A Delsarte–Yudin test of the axes through an eigenspace embedding of the point graph of a generalized quadrangle of order (3, 9) as a ground state of exp(−4r²) on ℝP²⁰

N = 112 undirected axes in ℝ²¹ act as classical particles. Two at an angle θ have the distance r = sin θ. The energy E sums exp(−4r²) over all 6216 pairs, and E₀ is its minimum. The candidate is the axes through the vertices of the point graph of a generalized quadrangle of order (3, 9), which is distance-regular with intersection array {30, 27; 1, 10}, projected on the eigenspace −10 of its adjacency matrix and normalized.

Bounds are rounded outwards (lower ones down, upper ones up). Unlike other decimals, differences from a bound (also as percentages) use its printed value.

A vertex has 30, 81 others at graph distances 1, 2. The eigenvalue equation for the inner products t_i at distance i reads 30t₁ = −10, 1 + 2t₁ + 27t₂ = −10t₁, so they are −1/3, 1/9. Their squares sum to 16/3 over all vertices, which confirms the dimension 112/(16/3) = 21. For axes these inner products are squared.

With t = cos²θ, a pair has f(t) = exp(4t − 4). The zonal polynomials of ℝP²⁰ are P₁ = (21t − 1)/20, P₂ = (575t² − 138t + 3)/440, P₃ = (1305t³ − 675t² + 75t − 1)/704, … Decimals are calculated from unrounded values, and then rounded.
t | partners n | f | P₁ | P₂ | P₃
1/81 | 81 | 0.0192428 | −1/27 | 227/72171 | −161/649539
1/9 | 30 | 0.0285655 | 1/15 | −53/4455 | 1/891
So E/N = ½ Σ n f = 1.20782. The candidate's structure factors S_k = 1 + Σ n P_k are S₁ = 0, S₂ = 800/891, S₃ = 8128/8019, so it's a 1-design. Any configuration's S_k are sums of squares, and for h = Σ c_k P_k,
2E/N = 112c₀ − h(1) + Σ n (f − h) + Σ_(k≥1) c_k S_k.
A bound needs h ≤ f and c₁, c₂, … ≥ 0.

Interpolating f at its own 1/81, 1/81, 1/9, 1/9 gives Newton coefficients 0.0192428, 0.0769713, 0.176386, 0.25106, and h = 0.0230034 + 0.118315 P₁ + 0.208254 P₂ + 0.135438 P₃. It proves E₀/N ≥ 1.0456, and misses the candidate by (c₂S₂ + c₃S₃)/2 ≈ 0.162.

With S₁ = 0 the 111 partners have the mean t = 13/333, so Jensen's inequality suggests a tangent nearby. At t = 1/26, f = 0.0213617 and f′ = 0.085447, so the tangent is h = 0.0221442 + 0.0813781 P₁. The slack f − h = (t − 1/26)² f⁽²⁾(ξ)/2 is nonnegative, like every derivative of f. Hence E₀/N ≥ (112c₀ − h(1))/2 ≈ (112 × 0.0221442 − 0.103522)/2, and
1.1883 ≤ E₀/N ≤ 1.2079.

These bounds differ by 0.0196, which is 28% of the 0.0709 saved over random positions. Of the slack, 23.4% comes from t = 1/81 and 76.6% from t = 1/9. The candidate is not a ground state: numerical descent reaches a verified E/N ≤ 1.1919, which is below the candidate's E/N by 0.0159, or 81% of the gap. So 1.1883 ≤ E₀/N ≤ 1.1919.